A two-dimensional donor with Rashba and Dresselhaus couplings, in a Zeeman field

In effective atomic units, H = ½p² + 1.5σ_xp_y − ½σ_yp_x − σ_z − 1/r, with Pauli matrices σ. The Rashba and Dresselhaus constants are 1 and 0.5, with x along [110]. Enclose E, the lowest level with J_z = L_z + σ_z/2 ≡ 1/2 mod 2, in the 2D continuum.

Bounds, including intermediate ones, are rounded outwards (lower ones down, upper ones up). Gaps and percentages come from the printed numbers.

Without the attraction, H₀ has the lowest band ½p² − √((1.5p_y)² + (½p_x)² + 1²). At its minimum the spin makes an angle with the field whose cosine is 4/9, and the energy is E₀ = −1.5²/2 − 1²/4.5 = −97/72.

Absorbing the coupling into a matrix gauge field costs at most (0.25 + 2.25)/2, so the diamagnetic inequality gives E ≥ −2 − 1.25 − 1 = −4.25. Giving 0.285p² to the attraction puts its lowest level in this sector, n = 1/2, at −2/0.57. Then the band of H₀ − 0.285p² starts at −1.5²/0.86 − 0.43·1²/4.5 ≥ −2.712. Together, E ≥ −6.221. From above, the trial function e^(−λr) with n, m, spin = 1/2, 0, ↑ has ⟨H⟩ = 0.5λ² − 2λ − 1, and λ = 2 gives E ≤ −3.

To prove E ≥ ε, show that H − ε has no negative eigenvalue. For a share t of the kinetic energy, write H − ε = [t(p² + λ²)/2 − 1/r] + W. The bracket is diagonal in the Sturmians, which are Coulomb functions with the common exponent λ and ⟨1/r⟩ = 1. Its entries are tλn − 1, with n = radial nodes + |m| + ½, so only the first few are negative. If W ≥ 0, then W ≥ WP(PWP)⁻¹PW for any projector P (Aronszajn), and with P on a few Sturmians that leaves a finite matrix. For one function φ, with w = ⟨s, Wφ⟩ on each Sturmian s, the determinant changes sign, so that one negative eigenvalue is lifted, if ⟨φ, Wφ⟩ + Σw²/(tλn − 1) < 0. Sturmians left out of a table have w = 0.

Take t = 0.46, λ = 3 and ε = −4.36. Then the band of H₀ − 0.23p² starts at −1.5²/1.08 − 0.54·1²/4.5 = −661/300. That is at least ε + tλ²/2 = −2.29, so W ≥ 0. For the single Sturmian φ with n, m, spin = 1/2, 0, ↑,
  Wφ = [0.81/r − 0.14 + 1.5σ_xp_y − ½σ_yp_x − σ_z]φ.
The table has each operator's element between s and φ at λ = 1. By scaling, w is their sum with the weights −0.14/3 ≈ −0.046667, 1.5, −0.5 and −1/3 ≈ −0.33333, plus 0.81 for s = φ.
s (n, m, spin) | overlap | σ_xp_y | σ_yp_x | σ_z | w | tλn − 1 | w²/(tλn − 1)
1/2, 0, ↑ | 1/2 | 0 | 0 | 1/2 | 0.6200 | −0.31 | −1.240
3/2, 0, ↑ | −1/2 | 0 | 0 | −1/2 | 0.1900 | 1.07 | 0.03374
3/2, 1, ↓ | 0 | √2/4 | −√2/4 | 0 | 0.7071 | 1.07 | 0.4673
3/2, −1, ↓ | 0 | −√2/4 | −√2/4 | 0 | −0.3536 | 1.07 | 0.1169
The last column and ⟨φ, Wφ⟩ = 0.6200 add up to −0.0021 < 0. That lifts the bracket's only negative entry, so E ≥ −4.36.

A mixture φ = Σ c·s does better, at t = 0.4, λ = 3 and ε = −3.93. Then the band of H₀ − 0.2p² starts at −1.5²/1.2 − 0.6·1²/4.5 = −241/120. That covers ε + tλ²/2 = −2.13. With ⟨X⟩ for ⟨s, Xφ⟩ at λ = 3,
  w = ⟨s, Wφ⟩ = 1.8·n·c − 0.57⟨1⟩ + 1.5⟨σ_xp_y⟩ − 0.5⟨σ_yp_x⟩ − ⟨σ_z⟩.
s (n, m, spin) | c | ⟨1⟩ | ⟨σ_xp_y⟩ | ⟨σ_yp_x⟩ | ⟨σ_z⟩ | w | tλn − 1 | w²/(tλn − 1)
1/2, 0, ↑ | 10 | 1.833 | −1.061 | 0.3536 | 1.833 | 4.354 | −0.4 | −47.39
3/2, 0, ↑ | −1 | −2.1667 | 0 | 0 | −2.1667 | 0.7017 | 0.8 | 0.6155
3/2, 1, ↓ | −2 | −1.000 | 3.536 | −3.536 | 1.000 | 1.242 | 0.8 | 1.928
3/2, −1, ↓ | 1 | 0.50000 | −3.5355 | −3.5355 | −0.50000 | −0.6205 | 0.8 | 0.4813
5/2, 0, ↑ | 0 | 0.3333 | 1.061 | −0.3536 | 0.3333 | 1.245 | 2 | 0.7750
5/2, 1, ↓ | 0 | 0.5774 | −0.6124 | 0.6124 | −0.5774 | −0.9765 | 2 | 0.4768
5/2, −1, ↓ | 0 | −0.2887 | 0.6124 | 0.6124 | 0.2887 | 0.4883 | 2 | 0.12
5/2, 2, ↑ | 0 | 0 | −1.732 | −1.732 | 0 | −1.732 | 2 | 1.500
5/2, −2, ↑ | 0 | 0 | −0.8660 | 0.8660 | 0 | −1.732 | 2 | 1.500
Here Σ cw = 39.73 and the last column sums to −39.99. Their total is negative, so E ≥ −3.93.

Now P takes all Sturmians with n ≤ N. The upper bound is Rayleigh–Ritz's in the same shells, with its own λ, and both are checked in interval arithmetic.
N | functions | λ | t | lower | upper | gap/binding | seconds, given λ
1/2 | 1 | 2.9 | 0.48 | −4.34 | −3.00 | 0.54 | 0.009
3/2 | 4 | 2.7 | 0.45 | −3.867 | −3.738 | 0.052 | 0.009
5/2 | 9 | 2.7 | 0.45 | −3.8314 | −3.813 | 0.0074 | 0.009
9/2 | 25 | 3 | 0.4 | −3.825294 | −3.82511 | 7.4e-5 | 0.01
13/2 | 49 | 2.5 | 0.48 | −3.8252386 | −3.8252369 | 6.9e-7 | 0.01
The binding energy obeys 2.4780146 ≤ E₀ − E ≤ 2.4780164, and relative gaps use its lower end. The earlier lower bounds fall short of the best upper one by 17% (diamagnetic inequality), 96.7% (shared kinetic energy), 22% (one-function projection) and 4.2% (mixture).

Perturbation theory from −2 adds −1 at first order, and −1.25 (|m| = 1) at second order. Its total, −4.250, is below the best lower bound by 17% of the binding energy.

Keeping only the lowest angular momenta, at N = 9/2 and the same λ, with t searched afresh:
max abs(m) | its weight in ψ at N = 13/2 (uncertified) | lower | upper
0 | 0.8501 | −4.28 | −2.99
1 | 0.1330 | −3.860 | −3.759
2 | 0.0157 | −3.8298 | −3.8180
3 | 0.0012 | −3.82549 | −3.82462

The best Ritz function's moments (uncertified), with the first trial's in brackets, are ⟨1/r⟩ ≈ 4.39 (4.00), ⟨r⟩ ≈ 0.440 (0.500), ⟨σ_xp_y⟩ ≈ −1.12 (0), ⟨σ_yp_x⟩ ≈ 0.243 (0) and ⟨σ_z⟩ ≈ 0.732 (1.00).

Varying the Zeeman field:
Zeeman field | E₀ | binding at least | at most
0 | −1.125 | 2.0670 | 2.0671
0.5 | −85/72 | 2.3004 | 2.3005
1 | −97/72 | 2.4780 | 2.4781
2 | −145/72 | 2.6042 | 2.6043
4 | −4 | 2.4058 | 2.4059
So the binding energy isn't monotonic in it.

The sector's lowest level of H + gσ_z is concave in g, and its slope is the mean ⟨σ_z⟩. So the chords between lower bounds at ±g and E ≤ −3.8252369 enclose that mean.
g | lower at g | lower at −g | mean ≥ | ≤
0.3 | −3.6131285 | −4.0511733 | 0.707 | 0.754
0.03 | −3.8033560 | −3.8472589 | 0.7293 | 0.7341
0.003 | −3.8230441 | −3.8274345 | 0.7309 | 0.7326